Casimir bounds for Mn₉ as a polyhedron of 10 triangles and 2 quadrilaterals

All 9 sites are Mn²⁺ (s = 5/2). H = Σ J Sᵢ·Sⱼ over 19 bonds (model values, cm⁻¹):
J = 1 on the path 1–2–…–9, 1–5, 1–7, 2–8, 3–5, 3–6, 3–8, 4–6, 5–7, 6–8, 6–9, 7–9
Bound E₀, the lowest of its 1.0×10⁷ energies, by splitting H into solvable pieces.

Bounds are rounded outwards (lower ones down, upper ones up). Gaps, the slack and its shares come from the printed numbers.

If H is a sum of pieces, E₀ is at least the sum of their lowest eigenvalues. S(A) sums the spins on the sites A, so S(A)² = Σ s(s+1) + 2Σ Sᵢ·Sⱼ. Two such spins of sizes a and b, coupled to c (written a ⊗ b → c), have S(A)·S(B) = [c(c+1) − a(a+1) − b(b+1)]/2. Images are under the 4 symmetries generated by (1 2)(3 5)(7 8) and (1 2)(3 7)(4 9)(5 8).

Minimizing each bond, E₀ ≥ −19×(5/2)×(5/2 + 1) = −166.25. That would need S₆·S(3,4,5,7,8,9) = −6×8.75 = −52.5, below its minimum −40.

A star is a site with some of its neighbours. A linear program shares the couplings among stars:
  0.5 S₆·S(3,4,5,7,8,9) ≥ −0.5×(5/2)×(15 + 1) = −20
  0.5 S₃·S(2,4,5,6,8) ≥ −0.5×(5/2)×(25/2 + 1) = −16.875; likewise S₅·S(1,3,4,6,7), S₇·S(1,5,6,8,9) and S₈·S(2,3,6,7,9)
  0.5 S₁·S(2,5,7) ≥ −0.5×(5/2)×(15/2 + 1) = −10.625; likewise S₂·S(1,3,8)
  0.5 S₄·S(3,5,6) ≥ −0.5×(5/2)×(15/2 + 1) = −10.625; likewise S₉·S(6,7,8)
Pairs in several pieces get their full J: 2×0.5 = 1 on 1–2, 1–5, 3–4, 3–5, 3–6, 3–8, 4–6 (and pairs equivalent by symmetry). So E₀ ≥ −20 − 4×16.875 − 2×10.625 − 2×10.625 = −130. No weights do better: ⟨Sᵢ·Sⱼ⟩ = −8.75 on 1–2; −6.25 on 1–5, 1–7, 2–3, 2–8, 3–6, 3–8, 5–6, 5–7, 6–7, 6–8; −6.875 on 3–4, 4–5, 7–9, 8–9; −8.125 on 3–5, 7–8; −7.5 on 4–6, 6–9 obeys all such inequalities at this energy. But it makes S(3,4,5,6)² = 35 + 2×(−2×6.875 − 8.125 − 2×6.25 − 7.5) = −48.75, below its minimum 0.

Adding triangles and tetrahedra:
  0.5 S(3,4,5,6)² ≥ 0; likewise S(6,7,8,9)²
  0.5 S(1,5,7)² ≥ 0.5×(1/2)×(3/2) = 0.375; likewise S(2,3,8)²
  S₁·S₂ ≥ −(5/2)×(5/2 + 1) = −8.75
Subtract the squares' s(s+1) terms, 7×8.75 = 61.25. So E₀ ≥ 2×0.375 − 8.75 − 61.25 = −69.25. Bicliques such as S(3,6)·S(4,5,8) gain nothing.

S(A)², S(B)² and S(A)·S(B) commute, so mixed pieces are solvable too, bonded or not:
  (197/500) S₆·S(3,4,5,7,8,9) + (1/10) S(3,4,5,7,8,9)² is least at 5/2 ⊗ 4 → 3/2: (197/500)×(−25/2) + (1/10)×20 = −117/40
  (29/100) S₃·S(2,4,5,6,8) + (13/200) S(2,4,5,6,8)² is least at 5/2 ⊗ 11/2 → 3: (29/100)×(−65/4) + (13/200)×(143/4) = −1911/800 [4 images]
  −(1/5) S(3,4,5)·S(7,8,9) + (89/1000) S(3,4,5)² + (89/1000) S(7,8,9)² is least at 1/2 ⊗ 1/2 → 1: −(1/5)×(1/4) + (89/1000)×(3/4) + (89/1000)×(3/4) = 167/2000
  −(13/100) S(1,5)·S(6,8,9) + (1/25) S(1,5)² + (9/125) S(6,8,9)² is least at 0 ⊗ 1/2 → 1/2: −(13/100)×0 + (1/25)×0 + (9/125)×(3/4) = 27/500 [4 images]
  (1/2) S₁·S(2,5,7) + (57/500) S(2,5,7)² is least at 5/2 ⊗ 9/2 → 2: (1/2)×(−55/4) + (57/500)×(99/4) = −8107/2000 [2 images]
  (29/500) S₄·S(3,5,6) + (21/1000) S(3,5,6)² is least at 5/2 ⊗ 5/2 → 0: (29/500)×(−35/4) + (21/1000)×(35/4) = −259/800 [2 images]
  −(57/250) S₁·S(3,8) + (12/125) S(3,8)² is least at 5/2 ⊗ 2 → 9/2: −(57/250)×5 + (12/125)×6 = −141/250 [2 images]
Pairs in several pieces get their full J: 2×1/2 = 1 on 1–2; 57/250 + 13/100 − 13/100 − 57/250 = 0 on 1–3; 13/100 − 13/100 = 0 on 1–4; 1/2 + 29/100 + 13/100 + 2/25 = 1 on 1–5; 2×13/100 − 2×13/100 = 0 on 1–6; 29/100 + 1/5 + 89/500 + 18/125 + 13/100 + 29/500 = 1 on 3–4; 2×29/100 + 1/5 + 89/500 + 21/500 = 1 on 3–5; 197/500 + 29/100 + 18/125 + 2×13/100 + 21/500 − 13/100 = 1 on 3–6; 1/5 + 2×13/100 − 2×13/100 − 1/5 = 0 on 3–7; 2×29/100 + 57/250 + 1/5 + 24/125 − 1/5 = 1 on 3–8; 1/5 + 13/100 − 13/100 − 1/5 = 0 on 3–9; 197/500 + 2×18/125 + 2×13/100 + 29/500 = 1 on 4–6; 1/5 − 1/5 = 0 on 4–9 (and pairs equivalent by symmetry). Subtract the squares' s(s+1) terms, (1203/250)×(35/4) = 8421/200. So E₀ ≥ −117/40 − 4×1911/800 + 167/2000 + 4×27/500 − 2×8107/2000 − 2×259/800 − 2×141/250 − 8421/200 = −8021/125.

Any state's mean energy bounds E₀ from above. A collinear state with 2, 3, 6, 7 down frustrates 1–5, 2–3, 3–6, 4–5, 6–7, 8–9 and gives −13×6.25 + 6×6.25 = −43.75. In a coupled state Sᵢ acts as gᵢS(A) (projection theorem), with g = 1 at first. Joining A to B adds the energy K times the product S(A)·S(B), where K = Σ J gᵢgⱼ over the bonds between them:
  Align S(1,3) to 5: g = 1/2.
  Align S(2,5) to 5: g = 1/2.
  Align S(7,8) to 5: g = 1/2, inner bonds 1×6.25 = 6.25.
  S(1,3) with S(2,5), 5 ⊗ 5 → 2: product (6 − 30 − 30)/2 = −27, K = 4×1×(1/2)×(1/2) = 1, energy −27; g scales by 1/2 and 1/2.
  S(7,8) with S₉, 5 ⊗ 5/2 → 5/2: product (8.75 − 30 − 8.75)/2 = −15, K = 2×1×(1/2) = 1, energy −15; g scales by (30 − 15)/8.75 = 12/7 and −5/7.
  S₄ with S(7,8,9), 5/2 ⊗ 5/2 → 5: product (30 − 8.75 − 8.75)/2 = 6.25, K = 0, energy 0; g scales by 1/2 and 1/2.
  S(1,2,3,5) with S₆, 2 ⊗ 5/2 → 9/2: product (24.75 − 6 − 8.75)/2 = 5, K = 2×1×(1/4) = 0.5, energy 2.5; g scales by (6 + 5)/24.75 = 4/9 and 5/9.
  S(1,2,3,5,6) with S(4,7,8,9), 9/2 ⊗ 5 → 1/2: product (0.75 − 24.75 − 30)/2 = −27, K = 4×1×(1/9)×(3/7) + 2×1×(1/9)×(1/2) + 1×(1/2)×(5/9) + 2×1×(3/7)×(5/9) + 1×(−5/14)×(5/9) = 6/7, energy −162/7.
So E₀ ≤ 6.25 − 27 − 15 + 2.5 − 162/7 = −1579/28, with S = 1/2.

method | certified E₀ | relative gap to −60.720
19 bonds | ≥ −166.250 | 174%
+ 177 stars | ≥ −130.000 | 114%
+ 14 triangles and tetrahedra | ≥ −69.250 | 14%
+ 25 bicliques | ≥ −69.250 | 14%
16 pieces as above | ≥ −64.168 | 5.7%
best mixed pieces found (0.3 s) | ≥ −64.154 | 5.7%
SDP, ⟨O†O⟩ ≥ 0 for O linear in the spins (13 moments, <0.1 s) | ≥ −70.001 | 15%
SDP, O quadratic (204 moments, 0.2 s) | ≥ −62.399 | 2.8%
collinear | ≤ −43.750 | 28%
coupled | ≤ −56.392 | 7.1%
matrix-product state (80 multiplets kept, S = 5/2, 6 s) | ≤ −60.720 | 0

Uncertified ⟨Sᵢ·Sⱼ⟩, averaged over images, in the matrix-product state (coupled state in brackets): −7.48 (−6.75) on 1–2, −3.67 (−4.02) on 1–5, −0.32 (−4.50) on 3–4, −7.22 (−0.25) on 3–5, −0.12 (−2.59) on 3–6, −3.88 (−1.29) on 3–8, −7.30 (−1.07) on 4–6. The last split's slack, −60.72 + 64.168 = 3.448, divides among its pieces by how far their means in that state (from unrounded correlations) exceed their minima:
piece | mean | minimum | share with images
−0.13 S(1,5)·S(6,8,9) + 0.04 S(1,5)² + 0.072 S(6,8,9)² | 0.342 | 0.054 | 33%
0.29 S₃·S(2,4,5,6,8) + 0.065 S(2,4,5,6,8)² | −2.212 | −1911/800 | 21%
−0.2 S(3,4,5)·S(7,8,9) + 0.089 S(3,4,5)² + 0.089 S(7,8,9)² | 0.78 | 0.0835 | 20%
0.5 S₁·S(2,5,7) + 0.114 S(2,5,7)² | −3.91 | −4.0535 | 8%
−0.228 S₁·S(3,8) + 0.096 S(3,8)² | −0.45 | −0.564 | 7%
0.058 S₄·S(3,5,6) + 0.021 S(3,5,6)² | −0.22 | −259/800 | 6%
0.394 S₆·S(3,4,5,7,8,9) + 0.1 S(3,4,5,7,8,9)² | −2.75 | −2.925 | 5%